Weighted clusters for the spin-1/2 XXZ model on an eight-coordinated tetragonal net, J = (−1, 1), Δ = 3

Spins 1/2 sit on an infinite eight-coordinated tetragonal net. Its 3D cell has four sites (A1 to A4), and A2(0,0,−2) is A2 shifted by (0,0,−2) cells. Each cell's 16 bonds form two symmetry classes:
class 1, J₁ = −1: A1–A2, A1–A2(0,0,−2), A1–A4(−1,0,1), A1–A4(−1,0,−1), A2–A3(−1,0,1), A2–A3(−1,0,−1), A3–A4, A3–A4(0,0,2) (making one-dimensional strands)
class 2, J₂ = 1: A1–A2(0,1,0), A1–A2(0,1,−1), A1–A4, A1–A4(0,0,−1), A2–A3, A2–A3(0,0,−1), A3–A4(0,−1,0), A3–A4(0,−1,1) (making one-dimensional strands)
H = Σ J (SˣᵢSˣⱼ + SʸᵢSʸⱼ + Δ SᶻᵢSᶻⱼ) counts each bond once, with Δ = 3 and ħ = 1. Bound the ground-state energy per site, e.

Bounds are rounded outwards (lower ones down, upper ones up). Gaps and percentages come from the printed numbers.

Let t₁, t₂ be the means of ⟨SˣSˣ + SʸSʸ⟩ over each class and z₁, z₂ those of ⟨SᶻSᶻ⟩ over each class. Then e = −2t₁ + 2t₂ − 6z₁ + 6z₂. One bond splits by its total Sᶻ, with levels 0.25, 1.25, −0.75 in class 1; −1.25, −0.25, 0.75 in class 2. Term by term, e ≥ −2 × 0.75 − 2 × 1.25 = −4.0000.

Any state bounds e from above. These repeat a unit along the given cell vectors, perhaps with commuting or disjoint gates on top, so that interval arithmetic can evaluate them on the infinite lattice.
optimized unit | repeated by | e ≤
eight unentangled spins | (1,1,0) (1,−1,−1) (0,0,1) | −3 + 10⁻⁶
eight spins with 32 commuting gates exp(−iθSᶻSᶻ), one a bond, in local axes | (1,1,0) (1,−1,−1) (0,0,1) | −3.0237
two 12-site clusters | (1,1,0) (1,−1,−1) (0,0,3) | −3.0198
two 12-site clusters joined by six 4-site gates | (1,1,0) (1,−1,0) (0,0,3) | −3.0238

For Anderson's cluster bound, spread one cell's total couplings, −8 for t₁, 8 for t₂, −24 for z₁ and 24 for z₂, over the matching terms in a cluster, to make an operator W. Averaged over its symmetry copies, ⟨W⟩ = 4e in the ground state, so e ≥ λ/4 for its lowest eigenvalue λ. The weights can be tuned, and other terms added with weights that cancel over equivalent places, since neither changes that average. These are six of 50 clusters tried with tuned weights, each the best trade-off of bound and simplicity in its size range, except V, picked as a weaker contrast:
I, A1 with five of its eight neighbours: A1, A2(0,1,0), A4, A4(0,0,−1), A2(0,1,−1), A2(0,0,−2)
II, A1 with six of its eight neighbours and one further site: A1, A2(0,1,0), A4, A4(0,0,−1), A2(0,1,−1), A3(0,1,−1), A2(0,0,−2), A4(−1,0,−1)
III, A1 with its eight neighbours and one further site: A1, A4, A2(0,1,0), A4(0,0,−1), A2(0,1,−1), A3(0,1,−1), A2, A2(0,0,−2), A4(−1,0,1), A4(−1,0,−1)
IV, a class-2 square with eight of its 20 neighbours: A1, A4, A3(0,1,−1), A2(0,1,0), A4(0,0,−1), A3(0,1,0), A2(0,1,−1), A1(0,0,1), A3(0,0,−2), A2(0,0,−2), A4(0,1,1), A1(0,1,2)
V, a class-1 square with eight of its 20 neighbours: A1, A2, A3(−1,0,−1), A4(−1,0,1), A4, A1(0,−1,0), A2(−1,0,0), A2(0,1,0), A3(0,0,−1), A1(−1,0,1), A3(−1,1,0), A4(−1,−1,0)
VI, a class-2 square with six of its 22 neighbours and four further sites: A1, A4, A3(0,1,0), A2(0,1,0), A1(0,0,1), A3(0,1,−1), A4(0,0,1), A4(0,0,−1), A2(0,1,1), A2(0,1,−1), A1(1,0,0), A3(0,0,−1), A1(0,1,1), A3(−1,1,0)

The table has certified lower bounds on e, with the number of free weights in brackets. The gap is from a row's best bound to the best trial state's energy, relative to that energy's magnitude, 3.0238.
cluster | sites | bonds by class | equal weights | tuned weights | added pair terms | added four-site terms | gap | seconds
I | 6 | 1+4 | −3.0499 | −3.0499 (6) | −3.0499 (12) | −3.0499 (45) | 0.86% | 0.2
II | 8 | 2+8 | −3.0558 | −3.0435 (6) | −3.0356 (10) | −3.0356 (58) | 0.39% | 0.5
III | 10 | 4+8 | −3.0555 | −3.0429 (2) | −3.0354 (4) | not run | 0.38% | 0.4
IV | 12 | 4+14 | −3.0411 | −3.0271 (16) | −3.0252 (36) | not run | 0.046% | 2
V | 12 | 4+8 | −3.0687 | none free | none free | not run | 1.5% | 0.2
VI | 14 | 8+16 | −3.0493 | −3.0422 (2) | −3.0375 (10) | not run | 0.45% | 4
On IV, tuned weights close 81% of the gap from −3.0411 and added pair terms 11%. The 10 sites of III beat the 12 of V by 0.0333.

Number the sites of II from 1 to 8. Each row's terms share its weight evenly.
for | terms | equal weight | mean in a ground state of that W | tuned weight
t₁ | 1–7, 1–8 | −8 | 0.001 | −8
t₂ | 1–2, 1–3 | 2 | −0.030 | 3
t₂ | 1–4, 1–5 | 2 | −0.030 | 3
t₂ | 2–6, 3–6 | 2 | −0.080 | 1
t₂ | 4–6, 5–6 | 2 | −0.080 | 1
z₁ | 1–7, 1–8 | −24 | 0.248 | −24
z₂ | 1–2, 1–3 | 6 | −0.245 | 5.9
z₂ | 1–4, 1–5 | 6 | −0.245 | 5.9
z₂ | 2–6, 3–6 | 6 | −0.240 | 6.1
z₂ | 4–6, 5–6 | 6 | −0.240 | 6.1
Equal weights let t₂ be −0.080 on 2–6 but −0.030 on the equivalent 1–4. Tuning gives these two terms the weights 0.50 and 1.5, and both means become −0.044 in a mixture of the tuned W's lowest states. For total Sᶻ = 0, 1, 2, 3, 4, W's lowest levels are −12.1738, −9.3620, −6.9967, −6.1836, 0.0000. With these rounded weights, interval Cholesky factorization proves W ≥ −12.1738, so e ≥ −3.0435.

That optimum still tells apart operators that the lattice makes equivalent. Added terms equalize the set below, the best of up to four tried, using two of the four further free weights.
added terms | mean beforehand | weight
Sᶻ₁Sᶻ₆ | 0.242 | −11.6
Sᶻ₂Sᶻ₃ | 0.246 | 5.8
Sᶻ₄Sᶻ₅ | 0.246 | 5.8
The ten earlier weights are now −8, 2.8, 2.8, 1.2, 1.2, −24, 5.9, 5.9, 6.1, 6.1. With this rounding, W ≥ −12.1422, so e ≥ −3.0356, a gain of 0.0079.

The best lower bound is the table's entry for IV with added pair terms, whose certificate isn't printed. So −3.0252 ≤ e ≤ −3.0238. Quantum Monte Carlo on 768 sites at temperature 1/40 gives an uncertified −3.0233 ± 0.0004, which is 0.0005 above the upper bound, but within twice its error of it.

Retuning cluster IV, without added terms, at other values of Δ gives these bounds, beside its uncertified means:
Δ | e ≥ | t₁ | t₂ | z₁ | z₂
0 | −1.2118 | 0.40 | −0.21 | −0.15 | −0.02
1 | −1.1893 | 0.16 | −0.23 | 0.08 | −0.12
2 | −2.0447 | 0.01 | −0.05 | 0.24 | −0.24
4 | −4.0195 | 0.001 | −0.02 | 0.25 | −0.25
5 | −5.0153 | 0.001 | −0.02 | 0.25 | −0.25
7 | −7.0107 | 0.0003 | −0.01 | 0.25 | −0.25
Used as a trial state at another Δ, the original ground state has energy e + (−2z₁ + 2z₂)(Δ − 3), which can't be below that row's bound. Since e ≤ −3.0238, Δ = 4 gives −2z₁ + 2z₂ ≥ (−4.0195 + 3.0238)/1 ≥ −0.996 and Δ = 2 gives −2z₁ + 2z₂ ≤ (−2.0447 + 3.0238)/(−1) ≤ −0.979.